Bounds on the lowest ²Σu⁺ and ⁴Πg levels of C₂⁹⁺ at R = 0.5 bohr

Three electrons move in the continuum around fixed nuclei: C(1) and C(2) are a distance R apart, where R = 0.5. In atomic units Ĥ = h₁ + h₂ + h₃ + 1/r₁₂ + 1/r₁₃ + 1/r₂₃, with h = −∇²/2 − 6/r_C(1) − 6/r_C(2). Energies omit the nuclear repulsion, 36/0.5 = 72. The point group is D∞h, of whose rotations about the z axis only multiples of 45° are used to sort the states. In each of the sectors ²Σu⁺ (transforming like z) and ⁴Πg (transforming like xz), the levels are E₀ ≤ E₁ ≤ …, with each multiplet counted once. Enclose E₀.

Bounds are rounded outwards (lower ones and ρ down, upper ones up). Percentage gaps come from the printed numbers.

The simplest bound unites the centres. With the hydrogen-like g_A = −∇²/2 − 12/r_A, h = (1/2)g_C(1) + (1/2)g_C(2), so dropping the repulsion and filling each g's shells gives at least −162 for doublets (1s² 2s) and −108 for quartets (1s 2s 2p). The states of h below −3.4 are counted by the eigenvalues above 1 of its Birman–Schwinger kernel. Expanding that in 1300 Sturmians, with a bound on the rest, shows that eigenvalue number 31 is at most 0.969, so there are only 30: 6×σg + 4×σu + 4×πu + 2×πg + 2×δg + δu + φu. Gaussian orbitals |i⟩ approximate those, and 2×σg + σu + πg + πu more allow for correlation. Bounds on their residuals prove h ≥ Σ eᵢ|i⟩⟨i| − 3.4(1 − P), where P projects on all 37. These are the main ones used below, with their radius about the centre of charge and their e:

orbital | √⟨r²⟩ | e
1σg | 0.323 | −32.797
1σu | 0.391 | −25.258
1πu | 0.599 | −13.913
2σg | 0.843 | −11.481
2σu | 1.0 | −9.116
1πg | 0.91 | −8.269
1δg | 1.0 | −7.340
2πu | 1.3 | −6.749
3σu | 1.9 | −4.874
4σu | 1.5 | −4.641
3πu | 1.5 | −4.598
4πu | 2.3 | −3.963

Without repulsion a configuration has its bare energy, the sum of its e. Bazley's projection restores part of the repulsion: by Cauchy–Schwarz, 1/r₁₂ is at least the operator that is (Q r₁₂ Q)⁻¹ on a set Q of orbital pairs and 0 elsewhere. One use of it is to split Ĥ into pairs, as half the sum of hᵢ + hⱼ + 2/rᵢⱼ. Each term is then above −54.295 (³Σu⁺) as a triplet and −59.973 (¹Σg⁺) as a singlet. That gives (3/4)(−54.295 − 59.973) ≥ −85.701 for doublets, which have on average 3/2 pairs of each kind, and (3/2)(−54.295) ≥ −81.443 for quartets, whose three pairs are all triplets. With the three projected repulsions kept together, a state with an electron outside P is only known to lie above the other two electrons' bound plus that electron's −3.4. That is a ceiling on the bounds, at −62.708 − 3.4 = −66.108 for doublets and −56.161 − 3.4 = −59.561 for quartets. With all pairs in Q, the sectors with the lowest bounds are:

sector | lowest configuration | bare | configurations | E₀ ≥
²Σu⁺ | (1σg)² 1σu | −32.797 − 32.797 − 25.258 = −90.852 | 949 | −83.377
²Σg⁺ | 1σg (1σu)² | −32.797 − 25.258 − 25.258 = −83.313 | 984 | −76.153
²Πu | (1σg)² 1πu | −32.797 − 32.797 − 13.913 = −79.507 | 1438 | −73.181
²Πg | (1σg)² 1πg | −32.797 − 32.797 − 8.269 = −73.863 | 1378 | −68.580
²Δg | (1σg)² 1δg | −32.797 − 32.797 − 7.340 = −72.934 | 1068 | −68.008
⁴Πg | 1σg 1σu 1πu | −32.797 − 25.258 − 13.913 = −71.968 | 656 | −66.753
⁴Σu⁺ | 1σg 1σu 2σg | −32.797 − 25.258 − 11.481 = −69.536 | 410 | −65.035
⁴Σg⁺ | 1σg 1σu 2σu | −32.797 − 25.258 − 9.116 = −67.171 | 387 | −63.051
⁴Πu | 1σg 1σu 1πg | −32.797 − 25.258 − 8.269 = −66.324 | 657 | −62.062
⁴Δu | 1σg 1σu 1δg | −32.797 − 25.258 − 7.340 = −65.395 | 475 | −61.484

The next bare energies in ²Σu⁺ are (1σg)² 2σu at −74.710, (1σg)² 3σu at −70.468 and (1σg)² 4σu at −70.235. The next bare energies in ⁴Πg are 1σg 1σu 2πu at −64.804, 1σg 1σu 3πu at −62.653 and 1σg 1σu 4πu at −62.018. With Q limited to pairs of the lowest orbitals (18 s in all), the ceiling and the first two levels' bounds are:

orbitals | ²Σu⁺ ceiling | E₀ ≥ | E₁ ≥ | ⁴Πg ceiling | E₀ ≥ | E₁ ≥
2 | −66.432 | −84.203 | −72.149 | −59.732 | −70.246 | −63.082
4 | −66.412 | −84.183 | −72.129 | −59.732 | −67.243 | −63.082
5 | −66.355 | −84.088 | −72.072 | −59.706 | −67.200 | −63.056
7 | −66.340 | −83.975 | −69.969 | −59.676 | −67.162 | −63.026
13 | −66.332 | −83.959 | −69.952 | −59.674 | −67.048 | −61.404
17 | −66.312 | −83.900 | −69.874 | −59.658 | −67.026 | −61.384
30 | −66.302 | −83.883 | −69.863 | −59.655 | −66.992 | −61.326
32 | −66.261 | −83.645 | −69.715 | −59.583 | −66.908 | −61.254
37 | −66.108 | −83.377 | −69.547 | −59.561 | −66.753 | −61.132

For a normalized ψ of K symmetrized correlated Gaussians, λ = ⟨Ĥ⟩ is an upper bound and r = (Ĥ − λ)ψ is the residual. If λ < ρ ≤ E₁, then (Ĥ − E₀)(Ĥ − ρ) ≥ 0, which gives Temple's E₀ ≥ λ − ‖r‖²/(ρ − λ). Even with half its kinetic energy, h is certified to stay above −51. So with T the electrons' kinetic energy and any s > 0, Ĥ + c ≥ (T + s)/2 for c = 153 + s/2. Dividing the product by Ĥ + c discounts the residual's short wavelengths, and gives the weighted bound E₀ ≥ λ − μ(ρ + c)/(ρ − λ) for a certified μ ≥ 2⟨r|(T + s)⁻¹|r⟩. Both norms are rounded up far enough to cover the rounding of λ.

²Σu⁺ has ρ = −69.55, s = 50 and c = 178:

K | λ | ‖r‖² | μ | Temple's bound | weighted bound | seconds
4 | −82.121 | 716 | 1.20 | −139.1 | −92.474 | 0.4
8 | −82.672 | 528 | 0.469 | −123.0 | −86.549 | 0.8
16 | −82.852 | 327 | 0.156 | −107.5 | −84.124 | 2.2
32 | −82.915 | 179 | 0.0404 | −96.4 | −83.243 | 5.0
64 | −82.9308 | 93.0 | 0.00755 | −89.89 | −82.9920 | 15
128 | −82.9335 | 34.5 | 0.00134 | −85.52 | −82.9444 | 52
256 | −82.93401 | 19.1 | 0.000202 | −84.37 | −82.93565 | 220

In the last row ρ − λ = 13.38401, so the weighted bound subtracts 0.000202·108.45/13.38401 ≤ 0.00164.

⁴Πg has ρ = −61.14, s = 50 and c = 178 (its Gaussians also reach ⁴Φg, which Bazley's bound puts above −59.561):

K | λ | ‖r‖² | μ | Temple's bound | weighted bound | seconds
2 | −65.353 | 778 | 1.78 | −250.1 | −114.727 | 0.3
4 | −66.104 | 549 | 0.762 | −176.8 | −84.043 | 0.6
8 | −66.468 | 356 | 0.286 | −133.3 | −72.741 | 1.4
16 | −66.593 | 227 | 0.0814 | −108.3 | −68.338 | 3.7
32 | −66.627 | 109 | 0.0192 | −86.5 | −67.036 | 10
64 | −66.6352 | 67.8 | 0.00422 | −79.0 | −66.7250 | 30
128 | −66.6367 | 24.2 | 0.00102 | −71.04 | −66.6584 | 110

In the last row ρ − λ = 5.4967, so the weighted bound subtracts 0.00102·116.86/5.4967 ≤ 0.0217.

Here are the lower bounds together. In brackets is each one's gap to the best upper bound, relative to the ionization energy (the ion's ground energy, from a separate trial function, less this level's upper bound: −62.516 + 82.934 = 20.418 for ²Σu⁺) and the mean electron repulsion (5.169 for ⁴Πg).

method | ²Σu⁺ | ⁴Πg
united centres | −162 (387%) | −108 (800%)
bare | −90.852 (39%) | −71.968 (103%)
pairs | −85.701 (14%) | −81.443 (286%)
Bazley, 37 orbitals | −83.377 (2.2%) | −66.753 (2.2%)
Temple | −84.37 (7.0%) | −71.04 (85%)
weighted | −82.93565 (0.0080%) | −66.6584 (0.42%)
E₀ ∈ | [−82.93565, −82.93401] | [−66.6584, −66.6367]

⁴Πg − ²Σu⁺ is in [16.27561, 16.29895], and the first row whose bound on ⁴Πg proves that order is "bare". Adding 72 for the centres puts ²Σu⁺ above −10.936, at least 39.411 above separated ground-state C⁴⁺ + C⁵⁺ (at most −(6 − 5/16)² − 18 ≤ −50.347, by a screened 1s² trial function). The lowest doublet is ²Σu⁺, as the same methods give ²Σg⁺ ≥ −76.153, ²Πu ≥ −73.181, ²Πg ≥ −68.580 and at least −68.008 in every other sector. The lowest quartet is ⁴Πg, as the same methods give ⁴Σu⁺ ≥ −65.035, ⁴Σg⁺ ≥ −63.051, ⁴Πu ≥ −62.062 and at least −61.484 in every other sector. The last trial functions have these means, which are not bounds (Σ runs over the electrons or their pairs, and equivalent centres are averaged):

state | kinetic energy | r₁₂ | Σ1/rᵢⱼ | Σ1/r_C(1)
²Σu⁺ | 56.192 | 0.507 | 7.687 | 12.234
⁴Πg | 50.017 | 0.677 | 5.169 | 10.152